The occupation of π₈ in 1,10-phenanthroline from density matrices under an energy cap

1,10-Phenanthroline, C₁₂H₈N₂, has the SMILES c1cnc2c(c1)ccc1cccnc12, whose order numbers its heavy atoms. It is held planar, with these (y, z) in Å and their images under y → −y: C1 (3.48, 0.54), C2 (2.70, 1.71), N3 (1.38, 1.73), C4 (0.73, 0.54), C5 (1.42, −0.71), C6 (2.83, −0.68), C7 (0.68, −1.94). Hydrogens lie on the outer bisectors, with C–H = 1.09 Å. Ĥ is the Coulomb Hamiltonian of 8 of its 14 valence π electrons (86 electrons in all are frozen) in 8 orbitals: π₄² π₅² π₆² π₇² of Hartree–Fock (RHF) in 6-31G, and the lowest 4 of the 7 virtual π combinations closest to the STO-3G space. Its rounded integrals define a finite-basis problem, not the continuum one. Energies are in mEh, with totals counted from E(RHF) = −567.760 Eh. The Fock levels are π₄ −401 (19% each on C1 and C11), π₅ −390 (15% each on N13 and N3), π₆ −319 (18% each on C1 and C11), π₇ −303 (19% each on C7 and C8), π₈ 144 (15% each on C7 and C8), π₉ 150 (14% each on C1 and C11), π₁₀ 223 (16% each on C12 and C2) and π₁₁ 260 (19% each on C14 and C4). Percentages are uncertified weights of orbitals on atoms and, below, of vectors in excitations i → a of the RHF determinant (only the largest are listed).

ψ is the lowest of 900 ¹A₁ states (in C₂v), and A is the occupation of π₈, the number of electrons in that orbital. Operators are projected on these states. Enclose ⟨A⟩ in ψ by semidefinite programs over the 580 elements of the one- and two-electron density matrices, given the electron number N, the spin S and an upper bound U on the energy. Bounds are rounded outwards. Widths are taken from the printed bounds; other table entries, intermediate steps and diagnostics use unrounded values.

The one-electron matrix of A has the rounded eigenvalues 0 (×7), 1. Filling the unrounded ones from either end with 4 pairs gives A₋ = 0 ≤ A ≤ A₊ = 2. Every state has ⟨O†O⟩ ≥ 0 for O ~ aa (D), a†a† (Q) and a†a (G), and ⟨O†O + OO†⟩ ≥ 0 for aaa (T1) and a†aa (T2). For O ~ a†a that keep its spin and spatial symmetry, the eigenstate ψ also obeys 12 Brillouin equations ⟨[Ĥ, O]⟩ = 0 (B) and, being the lowest, stability, ⟨[O†, [Ĥ, O]]⟩ ≥ 0 (St). So ⟨A⟩ lies between the extremes of A over all density matrices that pass these tests and have ⟨Ĥ⟩ ≤ U; no gap is needed. With U = −59.24, from full CI, verified dual solutions give these intervals, whose widths are in units of 0.0487, the distance from RHF's 0 to the uncertified true 0.0487:
conditions | largest block | seconds | energy ≥ | ⟨A⟩ | width
D and occupations ≤ 2 | 20 | 0.51 | −1632 | [A₋, A₊] | 41
DQ | 20 | 0.63 | −537 | [A₋, 1.82] | 37
DQG | 32 | 1.5 | −68.3 | [0.01, 0.16] | 3.1
DQG + B | 32 | 1.6 | −68.3 | [0.01, 0.16] | 3.1
DQG + T1 + T2 | 256 | 72 | −59.52 | [0.038, 0.062] | 0.49
DQG + T1 + T2 + B | 256 | 76 | −59.52 | [0.039, 0.062] | 0.47

B removes under 3% of the DQG width. It cannot raise the energy bound, since the relaxed set is closed under orbital rotations. T1 and T2 take the distance from that bound to U from 9.06 to 0.28, for which a square-root law predicts a width of 0.15×√(0.28/9.06) ≈ 0.026; it is 0.024. Keeping occupations between 0 and 2, DQG + B gives [0.00, 0.22] without D, [0.00, 0.19] without Q and [A₋, 1.80] without G.

On states of this N and S, with the squares O†O sorted by O's spin, the DQG certificates read, with rounded multipliers, A − 0.01 ⪰ 0.00154(U − Ĥ) + squares, whose mean in ψ includes 41% from singlet G, 28% from triplet G and 13% from triplet D; and 0.16 − A ⪰ 0.00714(U − Ĥ) + squares, whose mean in ψ includes 47% from singlet G, 24% from triplet G and 12% from singlet D. DQG's extreme one-electron density matrices (uncertified) differ most in:
element | of A | at the minimum | in ψ | at the maximum
π₈ | 1 | 0.012 | 0.049 | 0.156
π₇ | 0 | 1.977 | 1.953 | 1.861
π₆ | 0 | 1.960 | 1.950 | 1.924
π₅ | 0 | 1.973 | 1.963 | 1.940
The minimum has |⟨[Ĥ, O]⟩| = 1.6 for the rotation of π₆ into π₈, and a violated doublet T2 condition, led by a†(π₇) a(π₅) a(π₉). The maximum has |⟨[Ĥ, O]⟩| = 6.5 for the rotation of π₅ into π₈, and a violated doublet T2 condition, led by a†(π₉) a(π₁₁) a(π₆).

Looser caps give these intervals, beside the extremes over genuine states under the same cap:
cap U | all ¹A₁ states (uncertified) | DQG | DQG + B | DQG + B + St
none | – | [A₋, A₊] | [A₋, A₊] | [A₋, A₊]
0 (RHF) | [0.00, 0.39] | [A₋, 0.48] | [A₋, 0.48] | [A₋, 0.48]
−55.8 (CISD) | [0.018, 0.098] | [0.00, 0.18] | [0.00, 0.18] | [0.00, 0.18]
−59.24 (full CI) | [0.0471, 0.0504] | [0.01, 0.16] | [0.01, 0.16] | [0.01, 0.16]